Do 4dσ and 4fσ cross in NC¹²⁺?

An electron in ℝ³ has H = −½Δ − 7/r_A − 6/r_B in atomic units, with A and B fixed R apart. In ξ = (r_A+r_B)/R and η = (r_B−r_A)/R, the level 4dσ has axial angular momentum m = 0, one node in ξ and 2 nodes in η, and 4fσ has m = 0, no node in ξ and 3 nodes in η (the names are those of the united atom). Are their energies E(R) ever equal?

Bounds are rounded outwards (lower ones down, upper ones up). The column "apart by at least" and the percentage come from the printed bounds.

4dσ starts from charge 13's 4d as −169/32 − (169/80)R². 2sσ, 3pσ and 4dσ never cross, so at large R they end at −49/8 (n = 2 on A), −9/2 (n = 2 on B) and −49/18 (n = 3 on A), 4dσ with parabolic numbers n₁ = 1, n₂ = 1. There it is about −49/18 − 6/R.
4fσ starts from charge 13's 4f as −169/32 − 0.7042R². 1sσ, 2pσ, 3dσ and 4fσ never cross, so at large R they end at −49/2 (n = 1 on A), −18 (n = 1 on B), −49/8 (n = 2 on A) and −9/2 (n = 2 on B), 4fσ with parabolic numbers n₁ = 0, n₂ = 1. There it is about −9/2 − 7/R − 7/(2R²).
These series put 4dσ lower at small R and 4fσ lower at large R.

With E = −2p²/R², 2r_Ar_B(H−E) is the sum of X = −∂(ξ²−1)∂ + p²(ξ²−1) − 13Rξ on ξ > 1 and Y = −∂(1−η²)∂ + p²(1−η²) − Rη on |η| < 1. 4dσ pairs X's second eigenvalue α with Y's third β, and 4fσ the lowest with the fourth. As α + β grows with p and vanishes at the level, a level is above a trial energy exactly when its α + β > 0 there. On Laguerre and Legendre series, X and Y are diagonal plus a sum of squares. Dropping the squares beyond a cut gives exact floors under α and β, and zeroing the coefficients beyond it gives ceilings.
At R = 0.8 and p = 1.4, 4dσ has α ≤ −7.6 and β ≤ 7.0, so α + β ≤ −0.6; 4fσ has α ≥ −12.6 and β ≥ 12.9, so α + β ≥ 0.3. So 4dσ < −2(1.4/0.8)² < 4fσ.
At R = 1.3 and p = 2.4, 4dσ has α ≥ −8 and β ≥ 9, so α + β ≥ 1; 4fσ has α ≤ −15.5 and β ≤ 15.0, so α + β ≤ −0.5. So 4fσ < −2(2.4/1.3)² < 4dσ.
Hence they cross between 0.8 and 1.3. At 1.3, cuts at N Laguerre and L Legendre terms give:
N | L | 4fσ | 4dσ | apart by at least | time
3 | 5 | [−9.11, −7.16] | [−6.39, −6.34] | 0.77 | 5 ms
3 | 7 | [−7.283, −7.270] | [−6.363, −6.348] | 0.907 | 5 ms

Bisecting [0.8, 1.3], with cuts that enclose each level to 1/30 of their difference before rounding:
R | 4dσ | 4fσ | lower | N, L (each the larger of the two levels')
1 | [−6.55, −6.54] | [−6.38, −6.37] | 4dσ | 4, 7
1.2 | [−6.45, −6.43] | [−7.00, −6.98] | 4fσ | 4, 6
1.1 | [−6.51, −6.50] | [−6.68, −6.67] | 4fσ | 4, 7
1.05 | [−6.5260, −6.5258] | [−6.5214, −6.5213] | 4dσ | 4, 8
1.08 | [−6.515, −6.511] | [−6.615, −6.612] | 4fσ | 4, 8
1.06 | [−6.522, −6.521] | [−6.552, −6.551] | 4fσ | 4, 8
1.055 | [−6.524, −6.523] | [−6.537, −6.536] | 4fσ | 4, 8
1.052 | [−6.5251, −6.5250] | [−6.5274, −6.5273] | 4fσ | 5, 8
A crossing lies in [1.05, 1.052], a range of 0.19%. The product RE falls as R grows, by the virial theorem, so the energy there is between 1.052×(−6.5251)/1.05 ≥ −6.538 and 1.05×(−6.5259)/1.052 ≤ −6.513, using long cuts for 4dσ's floor at 1.052 and its ceiling at 1.05.

There, uncertified, 4dσ has kinetic energy 6.06, ⟨ξ⟩ = 1.83 and ⟨η⟩ = −0.01 in its eigenfunctions of X and Y, and 4fσ has 9.71, 1.65 and −0.02, so the slopes differ by 3.65/1.05 ≈ 3.5. Both have m = 0, yet the non-crossing rule fails, because α is a further conserved quantity: about −7.87 for 4dσ and −13.8 for 4fσ.

Since RE falls, on a stretch [x, y] the difference 4dσ − 4fσ is at least (y × 4dσ's floor at y − x × 4fσ's ceiling at x)/y:
on [1.75, 2.5], (1.75×8 − 2.5×5.2)/2.5 ≥ 0.400;
on [1.43, 1.75], (1.43×7.5 − 1.75×5.9)/1.75 ≥ 0.228;
on [1.3, 1.43], (1.3×7.2 − 1.43×6.3)/1.43 ≥ 0.245.
That excludes a crossing from 1.3 to 2.5.